Barta bounds for the even (2,1) level of charges 2 and 1 in a plane at R = 2.5

An electron in ℝ² has H = −½Δ − 2/r_A − 1/r_B in atomic units, with A and B fixed 2.5 apart. With ξ = (r_A+r_B)/2.5 and η = (r_B−r_A)/2.5, the even (2,1) state is f(ξ)g(η), where f has 2 nodes and g has one node. We enclose its energy E without any integral.

Bounds are rounded outwards (lower ones down, upper ones up). Gaps come from the printed bounds.

For E = −(8/25)p², 2r_Ar_B(H−E) acts on fg as the sum of
X = −(ξ²−1)∂² − ξ∂ + p²(ξ²−1) − 7.5ξ and Y = −(1−η²)∂² + η∂ + p²(1−η²) − 2.5η.
X's third eigenvalue α and Y's second β grow with p and cancel at this level, so α + β ≥ 0 at some p proves E ≥ −(8/25)p². Barta's inequality, applied between the nodes, keeps them within the ranges of Xf/f and Yg/g for trial functions with the right numbers of nodes. These ratios have poles unless Xf and Yg vanish at the nodes.

From below, take p = 1.0542, t = (ξ−1)/(ξ+1) in [0,1), and f = (ξ+1)^(3.0572) e^(−1.0542ξ)h(t). Then Xf/f has the term (2.1084×3.5572 − 7.5)ξ ≥ 0.00000048, and the rest is −7.9744 − 7.8179t − [t(1−t)²h″ + (0.5 − 0.1024t − 4.6144t²)h′]/h. Put h = (t−0.10875)(t−0.49401)exp(∫v dt) with v ≈ 0.0826 − 0.0061t, which makes Xf vanish at 0.10875 and 0.49401. That makes the rest
−2.4059 − 0.0045t + 0.0109t² − 0.0065t³ + 0.0011t⁴ − (4×10⁻⁵)t⁵,
whose turning and end values are −2.4059 at t = 0, −2.4064 at 0.26 and −2.4048 at 1. Adding the ξ term's 0.00000048, α ≥ −2.407.
Put g = (η−0.7624)exp(∫v dη) with v = ℓ + (η−0.7624)(0.1432), where ℓ ≈ 0.9103 has the least degree that makes Yg vanish at 0.7624. Then Yg/g = 1.1113 − 2.5η − 1.1113η² − (1−η²)(0.7851 + 0.2295η + 0.0205η²) + η(0.8012 + 0.1432η) − (−2.1017 − 1.8207η − 0.2864η²), the last bracket coming from differentiating the factor (η−0.7624). That is
2.4280 − 0.1076η + 0.0828η² + 0.2295η³ + 0.0205η⁴,
whose turning and end values are 2.4094 at η = −1, 2.4759 at −0.56, 2.4095 at 0.29 and 2.6531 at 1. So β ≥ 2.409, α + β ≥ 0.002, and E ≥ −(8/25)(1.0542)² ≥ −0.3557. Here and below, coefficients are shown rounded, but each step and value uses the exact ones.

From above, take p = 1.045, and f = (ξ+1)^(3.08) e^(−1.045ξ)h(t). Then Xf/f has the term (2.09×3.58 − 7.5)ξ ≤ −0.0178, and the rest is −7.9772 − 7.9464t − [t(1−t)²h″ + (0.5 − 0.02t − 4.66t²)h′]/h. Put h = (t−0.112)(t−0.499)exp(∫v dt) with v ≈ 0.0983 − 0.0127t, which makes Xf vanish at 0.112 and 0.499. That makes the rest
−2.5601 + 0.0776t − 0.0249t² − 0.0105t³ + 0.0028t⁴ − 0.0002t⁵,
which runs from −2.5601 at t = 0 to −2.5152 at 1. Adding the ξ term's −0.0178, α ≤ −2.532.
Put g = (η−0.75)exp(∫v dη) with v = ℓ + (η−0.75)(0.13), where ℓ ≈ 0.8571 has the least degree that makes Yg vanish at 0.75. Then Yg/g = 1.0920 − 2.5η − 1.0920η² − (1−η²)(0.7071 + 0.1975η + 0.0169η²) + η(0.7596 + 0.13η) − (−2.0257 − 1.7143η − 0.26η²)
= 2.4107 − 0.2236η − 0.0119η² + 0.1975η³ + 0.0169η⁴,
whose turning and end values are 2.4418 at η = −1, 2.5002 at −0.62, 2.3171 at 0.61 and 2.3896 at 1. So β ≤ 2.501, α + β ≤ −0.031, and E ≤ −(8/25)(1.045)² ≤ −0.3494.

At p = 1.0542, α's floor −2.407 becomes −3.00 with the node 0.10875 at 0.09875, −4.69 with the node 0.10875 at 0.11875, −5.96 with the node 0.49401 at 0.48401 and −2.98 with the node 0.49401 at 0.50401. At p = 1.0542, β's floor 2.409 becomes 1.74 with the node 0.7624 at 0.7124, 2.11 with the node 0.7624 at 0.8124 and 2.15 without the coefficient 0.1432. Without (ξ+1)^(3.0572), Xf/f would fall like −6.4458ξ and give no bound.

Tuning p, the nodes and the polynomials in the two exponents, of the listed degrees in t and η, gives these bounds on E. It starts from a fit to the finite-difference results below. The slack is how far the floors lie under α and β at the true p.
degrees | lower | upper | gap/(−E) | slack under α, β | time
2, 1 | −0.362 | −0.348 | 4.0% | 0.0002, 0.2 | 0.1 s
2, 2 | −0.3556 | −0.3526 | 0.85% | 0.0002, 0.05 | 0.1 s
3, 3 | −0.35407 | −0.35373 | 0.096% | 1×10⁻⁶, 0.004 | 90 ms
3, 4 | −0.3539389 | −0.3539315 | 0.0021% | 1×10⁻⁶, 0.0001 | 90 ms
4, 5 | −0.3539386 | −0.3539317 | 0.0019% | <10⁻⁶, 0.0001 | 0.1 s
5, 7 | −0.353934849 | −0.353934776 | 2.1×10⁻⁵% | <10⁻⁶, <10⁻⁶ | 0.2 s

Finite differences, uncertified, give E ≈ −0.353935 and α = −β ≈ −2.455, with f vanishing at t ≈ 0.110 and 0.495 and g vanishing at η ≈ 0.754.